Contact forces on a line: energy bounds for AAAABC with masses 2 : 6 : 3

Particles on a continuous line, at zero total momentum, have H = Σpᵢ²/2mᵢ − Σgᵢⱼ δ(xᵢ − xⱼ), with ħ = 1, masses m_A = 2, m_B = 6 and m_C = 3, and couplings g_AA = 1, g_AB = 1, g_AC = 2 and g_BC = 1. Like particles are bosons. Bound the bottom E of the spectrum of AAAABC, and test its stability.

Bounds given as decimals are rounded outwards (lower ones down, upper ones up), and decimal values of ε down. Percentages come from the printed numbers.

Pairs. If the kinetic energy is shared out as Σaᵢⱼpᵢⱼ², with pᵢⱼ conjugate to xᵢ − xⱼ, each attractive pair contributes at least −g²/4a. With μ the reduced mass, the naive a = 1/(10μ) drops the pairs' overall motion, and Hall and Post's a = (mᵢ + mⱼ)/(2μΣm) does not. Their optimized version also mixes spectators' momenta into each pᵢⱼ (particles are numbered alphabetically). Percentages are gaps to the best upper bound, relative to its size.
The attractive pairs AA, AB, AC and BC get a = (1/10, 1/15, 1/12, 1/20) and E ≥ 6 × (−5/2) + 4 × (−15/4) + 4 × (−12) − 5 = −83 (132%), or a = (2/17, 8/51, 25/204, 9/68) and E ≥ 6 × (−17/8) + 4 × (−51/32) + 4 × (−204/25) − 17/9 ≥ −53.66 (50%). With p₁₂ = (p₁ − p₂)/2, p₁₅ = (p₁ − p₅)/2 − (11/74)(p₂ + p₃ + p₄) − (9/74)p₆, p₁₆ = (p₁ − p₆)/2 − (1/6)(p₂ + p₃ + p₄) − (5/36)p₅ and p₅₆ = (p₅ − p₆)/2 − (1/54)(p₁ + p₂ + p₃ + p₄), the shares can be a = (0.11771, 0.10139, 0.20164, 0.086752), rounded down, and E ≥ −45.33 (27%).

Orderings. Cut space into the orderings of the particles, and split each contact's g into shares y and y′ for the two orderings that meet there. In one ordering, give the particles numbers u that step up by y from left to right. Completing the squares |∂ᵢΨ + 2mᵢuᵢΨ|², with Σmu shifted to 0, absorbs those shares and leaves the energy ε = −2[Σmu² − (Σmu)²/Σm], so E ≥ min ε. One choice is y = g/2. Another is Barta's, 2mᵢuᵢ = −∂ᵢ ln ψ for ψ = exp(−Σκᵢⱼ|xᵢ − xⱼ|) with κ = μg, and then ε is ψ's local energy. Mirror images are counted together.
Here κ = 1 (AA), 3/2 (AB), 12/5 (AC) and 2 (BC).
ordering | ε for y = g/2 | 2mu from ψ | its ε
AAAABC | −23 | −69/10, −49/10, −29/10, −9/10, 4, 58/5 | −43.97
AAAACB | −727/17 | −69/10, −49/10, −29/10, −9/10, 38/5, 8 | −35.17
AAABAC | −484/17 | −69/10, −49/10, −29/10, 1, 21/10, 58/5 | −2181/50
AAABCA | −412/17 | −69/10, −49/10, −29/10, 1, 34/5, 69/10 | −397/10
AAACAB | −1012/17 | −69/10, −49/10, −29/10, 14/5, 39/10, 8 | −609/20
AAACBA | −580/17 | −69/10, −49/10, −29/10, 14/5, 5, 69/10 | −353/10
AABAAC | −506/17 | −69/10, −49/10, −2, 1/10, 21/10, 58/5 | −41.77
AABACA | −644/17 | −69/10, −49/10, −2, 1/10, 34/5, 69/10 | −757/20
AABCAA | −475/17 | −69/10, −49/10, −2, 2, 49/10, 69/10 | −36.81
AACAAB | −970/17 | −69/10, −49/10, −2, 19/10, 39/10, 8 | −28.61
AACABA | −820/17 | −69/10, −49/10, −2, 19/10, 5, 69/10 | −1673/50
ABAAAC | −580/17 | −69/10, −5, −19/10, 1/10, 21/10, 58/5 | −1921/50
ABAACA | −730/17 | −69/10, −5, −19/10, 1/10, 34/5, 69/10 | −69/2
ACAAAB | −868/17 | −69/10, −34/5, −1/10, 19/10, 39/10, 8 | −593/20
BAAAAC | −706/17 | −8, −39/10, −19/10, 1/10, 21/10, 58/5 | −33.57
Halving is limited by AAACAB, where u = (0, 1/2, 1, 2, 3, 7/2) and E ≥ −2[106 − 36²/17] = −1012/17 (66%). Barta's choice is limited by AAAABC, and gives E ≥ −43.97 (23%).

Best shares. Maximizing min ε, with y + y′ ≥ g at each contact, is a convex problem, whose solution is rounded here. The last column compares its multipliers with the orderings' probabilities in the best one-term trial state, each rounded so that they add up to 1.
ordering | y | ε | probability
AAAABC | 0.5, 0.5, 0.5, 0.578, 1.195 | −35.96 | 0.051 / 0.044
AAAACB | 0.5, 0.5, 0.5, 1.288, −0.195 | −35.99 | 0.049 / 0.052
AAABAC | 0.5, 0.5, 0.717, 0.422, 1.2 | −35.98 | 0.060 / 0.050
AAABCA | 0.5, 0.5, 0.764, 0.847, 0.8 | −35.97 | 0.088 / 0.080
AAACAB | 0.5, 0.5, 1.087, 0.712, −0.122 | −35.99 | 0.056 / 0.063
AAACBA | 0.5, 0.5, 1.129, 0.153, 1.122 | −35.95 | 0.087 / 0.086
AABAAC | 0.5, 0.864, 0.283, 0.5, 1.233 | −35.96 | 0.061 / 0.054
AABACA | 0.5, 0.903, 0.236, 1.034, 0.767 | −35.99 | 0.090 / 0.086
AABCAA | 0.5, 0.945, 0.5, 0.966, 0.5 | −35.98 | 0.102 / 0.100
AACAAB | 0.5, 0.897, 0.913, 0.5, −0.083 | −35.96 | 0.056 / 0.068
AACABA | 0.5, 0.93, 0.871, 0.055, 1.083 | −35.99 | 0.089 / 0.093
ABAAAC | 1.017, 0.136, 0.5, 0.5, 1.26 | −35.98 | 0.052 / 0.050
ABAACA | 1.049, 0.097, 0.5, 1.07, 0.74 | −35.96 | 0.078 / 0.079
ACAAAB | 0.714, 1.103, 0.5, 0.5, −0.049 | −36.00 | 0.049 / 0.058
BAAAAC | −0.017, 0.5, 0.5, 0.5, 1.286 | −35.98 | 0.032 / 0.037
So E ≥ −36.00, and with six decimals in y, E ≥ −35.98 (0.47%, 0.2 s).

Upper bounds. The state exp(−Σ c × gap between neighbours) is continuous if each rate c depends only on the two groups that the gap separates, and an ordering then has weight Π1/c, as does its mirror image.
Barta's ψ has c = 69/10 (A|AAABC), 8 (B|AAAAC), 58/5 (C|AAAAB), 59/5 (AA|AABC), 119/10 (AB|AAAC), 137/10 (AC|AAAB), 78/5 (BC|AAAA), 147/10 (AAA|ABC) and 69/5 (AAB|AAC), and the weighted mean of its unrounded ε gives E ≤ −35.55. Rates (6.9, 9.4, 11, 12, 13, 14, 16, 15, 14) give −35.67, and a sum of six such terms gives −35.81 (13 s).

Result. The same method bounds the fragments, whose energies are the break-up thresholds. For the whole cluster, −35.98 ≤ E ≤ −35.81. The thresholds obey E(AAAAC) ≥ −22.65, E(AAABC) ≥ −22.45, E(AAAC) + E(AB) ≥ −13.98 and E(AABC) + E(AA) ≥ −12.94, and the rest are no lower than the last, so AAAABC is stable by at least 13.